A quantum dot of 20 unit cubes in three layers

Layer 1:
· A · ·
B C D E
F G H ·
· · · ·

Layer 2:
· I · ·
· J K L
M N O ·
· P Q ·

Layer 3:
· · · ·
· · · ·
R S · ·
· T · ·

Layers are stacked along z, with x to the right and y up the page. Bound the lowest eigenvalue λ of the continuum −∇² in the union of A to T, with ψ = 0 on its surface. Then bound the probabilities of some well-occupied cubes.

Bounds, including those on probabilities, are rounded outwards (lower ones down, upper ones up). Gaps and the probabilities' ranges come from the printed bounds.

Enlarging the dot lowers λ, so the enclosing 4×4×3 box gives λ ≥ π²(1/16 + 1/16 + 1/9) ≥ 2.330. The ball of the same volume 20, with a radius just under 1.6839, lies lower too (Faber–Krahn), so λ ≥ π²/1.6839² ≥ 3.480. Along a wall-to-wall chord of length ℓ, the kinetic energy is at least π²/ℓ² per unit probability. Summed over the axis-parallel chords through a point, 1/ℓ² is 1/16 + 1/9 + 1/9 = 41/144 in N; 1/9 + 1/9 + 1/9 = 1/3 in G; 1/16 + 1/9 + 1/4 = 61/144 in C and J; 1/9 + 1/9 + 1/4 = 17/36 in F, K and O; 1/16 + 1/4 + 1/4 = 9/16 in D and P; 1/9 + 1/4 + 1/4 = 11/18 in H and S; and no less in A, B, E, I, L, M, Q, R and T. So λ ≥ 41π²/144 ≥ 2.810.

A plane section, which costs at least its own lowest level (certified separately), can replace two of the chords. Each cube then pays for its section and for the chord normal to it.

normal | sections and their lower bounds | a cheapest cube | λ ≥
x | ACGIJNPST 3.16; DHKOQ 4.69; BFMR 9.35; EL 12.33 | C: 3.16 + π²/16 | 3.77
y | FGHMNORS 2.72; BCDEJKL 3.49; PQT 9.58; AI 12.33 | N: 2.72 + π²/16 | 3.33
z | IJKLMNOPQ 3.13; ABCDEFGH 3.20; RST 9.58 | M: 3.13 + π²/9 | 4.22

The inscribed 2×2×2 box CDGHJKNO gives λ ≤ 3π²/4 ≤ 7.403. A better trial state mixes the normalized ground states of four boxes, each extended by zero: u₁ on CDGHJKNO (2×2×2, level 7.403), u₂ on ACGIJN (1×3×2, level 13.44), u₃ on FGMNRS (2×1×3, level 13.44) and u₄ on JKNOPQ (2×3×1, level 13.44). Where they overlap, (∫uᵢuⱼ, ∫∇uᵢ·∇uⱼ) is (0.486, 2.94) for u₁u₂ and u₁u₄; (0.154, 0.170) for u₁u₃; (0.174, 0.812) for u₂u₃; (0.219, 1.11) for u₂u₄; (0.163, −0.0447) for u₃u₄. These are rounded to the safe side, and ψ = 10u₁ + u₂ + 2u₃ + u₄ has ∫ψ² ≥ 133.386 and ∫|∇ψ|² ≤ 950.6292, so λ ≤ 7.127.

Hersch's method gives each shared face its own number p, and adds p∫ψ² over that face to the energy on one side and −p∫ψ² on the other, which changes nothing in total. Each cube then separates into intervals with these Robin coefficients at their ends (∞ at walls), and λ is at least the lowest cube's level. The table gives each interval's two coefficients and its ground state, with rounded constants and coordinates measured within the cube, and adds up the exact levels, each rounded down.

cube | x ends: ground state | y | z | level ≥
A | (∞, ∞): sin(πx) | (−2.7, ∞): sinh(2.67(1−y)) | (∞, 0.3): sin(1.74z) | 9.86 − 7.16 + 3.03 = 5.73
B | (∞, −2.3): sinh(2.25x) | (−0.7, ∞): sin(0.921(1−y)) | (∞, ∞): sin(πz) | −5.06 + 0.84 + 9.86 = 5.64
C | (2.3, 0.4): sin(1.34x + 0.53) | (−0.2, 2.7): sin(1.02(1−y) + 0.36) | (∞, 0.2): sin(1.69z) | 1.78 + 1.03 + 2.85 = 5.66
D | (−0.4, 2.6): sin(0.810(1−x) + 0.30) | (0.1, ∞): sin(1.63(1−y)) | (∞, −0.1): sin(1.50z) | 0.65 + 2.66 + 2.26 = 5.57
E | (−2.6, ∞): sinh(2.57(1−x)) | (∞, ∞): sin(πy) | (∞, 0): sin(πz/2) | −6.61 + 9.86 + 2.46 = 5.71
F | (∞, −1.4): sinh(1.14x) | (∞, 0.7): sin(1.92y) | (∞, 0.4): sin(1.79z) | −1.31 + 3.68 + 3.20 = 5.57
G | (1.4, 0.2): cos(1.09x − 0.91) | (∞, 0.2): sin(1.69y) | (∞, −0.4): sin(1.26z) | 1.18 + 2.85 + 1.59 = 5.62
H | (−0.2, ∞): sin(1.43(1−x)) | (∞, −0.1): sin(1.50y) | (∞, −0.5): sin(1.17z) | 2.05 + 2.26 + 1.35 = 5.66
I | (∞, ∞): sin(πx) | (−2.5, ∞): sinh(2.46(1−y)) | (−0.3, ∞): sin(1.35(1−z)) | 9.86 − 6.08 + 1.82 = 5.60
J | (∞, 0.6): sin(1.88x) | (−0.7, 2.5): sin(0.177(1−y) + 0.071) | (−0.2, ∞): sin(1.43(1−z)) | 3.53 + 0.03 + 2.05 = 5.61
K | (−0.6, 2.6): sin(0.512(1−x) + 0.19) | (0.1, ∞): sin(1.63(1−y)) | (0.1, ∞): sin(1.63(1−z)) | 0.26 + 2.66 + 2.66 = 5.58
L | (−2.6, ∞): sinh(2.57(1−x)) | (∞, ∞): sin(πy) | (0, ∞): cos(πz/2) | −6.61 + 9.86 + 2.46 = 5.71
M | (∞, −2.1): sinh(2.03x) | (∞, ∞): sin(πy) | (−0.4, 0.9): sin(0.346(1−z) + 0.37) | −4.12 + 9.86 + 0.11 = 5.85
N | (2.1, 0.5): sin(1.35x + 0.57) | (2, 0.7): cos(1.41y − 0.96) | (0.4, 2.2): sin(1.32(1−z) + 0.54) | 1.82 + 2.00 + 1.75 = 5.57
O | (−0.5, ∞): sin(1.17(1−x)) | (1.9, −0.1): sin(0.990y + 0.48) | (0.5, ∞): sin(1.84(1−z)) | 1.35 + 0.97 + 3.37 = 5.69
P | (∞, 1.3): sin(2.12x) | (∞, −2): sinh(1.92y) | (∞, 1.7): sin(2.22z) | 4.49 − 3.67 + 4.94 = 5.76
Q | (−1.3, ∞): sinh(0.978(1−x)) | (∞, −1.9): sinh(1.80y) | (∞, ∞): sin(πz) | −0.96 − 3.24 + 9.86 = 5.66
R | (∞, −2.2): sinh(2.14x) | (∞, ∞): sin(πy) | (−0.9, ∞): sin(0.542(1−z)) | −4.58 + 9.86 + 0.29 = 5.57
S | (2.2, ∞): sin(2.33(1−x)) | (1.5, ∞): sin(2.17(1−y)) | (−2.2, ∞): sinh(2.14(1−z)) | 5.41 + 4.72 − 4.58 = 5.55
T | (∞, ∞): sin(πx) | (∞, −1.5): sinh(1.29y) | (−1.7, ∞): sinh(1.55(1−z)) | 9.86 − 1.66 − 2.42 = 5.78

Hence λ ≥ 5.55, set by S, which beats the planes' 4.22. Subdividing tightens this. Each row below uses the optimal p on its grid for the lower bound, and Rayleigh–Ritz with piecewise triquadratic functions for the upper one. Graded parts grow as 1:3:5 from both ends.

parts per side | numbers p | functions | lower | upper | gap/upper | time
1 | 31 | 65 | 5.63 | 6.39 | 12% | 10 ms
2 equal | 364 | 859 | 5.84 | 6.27 | 6.9% | 50 ms
4 equal | 3376 | 8471 | 6.02 | 6.23 | 3.4% | 0.7 s
4 graded | 3376 | 8471 | 6.07 | 6.22 | 2.4% | 0.7 s
6 graded | 11916 | 30515 | 6.133 | 6.203 | 1.1% | 9.8 s

Add a potential ±v where the ground state has probability P. As a trial state it gives λ(±v) ≤ λ ± vP, so with λ ≤ 6.203, Hersch's lower bounds on λ(+v) and λ(−v) confine P.

place | v | λ(+v) ≥ | λ(−v) ≥ | proved range of P | best trial state
N | 2 | 6.411 | 5.600 | 10.4% to 30.2% | 19.1%
G | 5 | 6.557 | 5.151 | 7.0% to 21.1% | 13.1%
C | 2 | 6.295 | 5.770 | 4.6% to 21.7% | 13.0%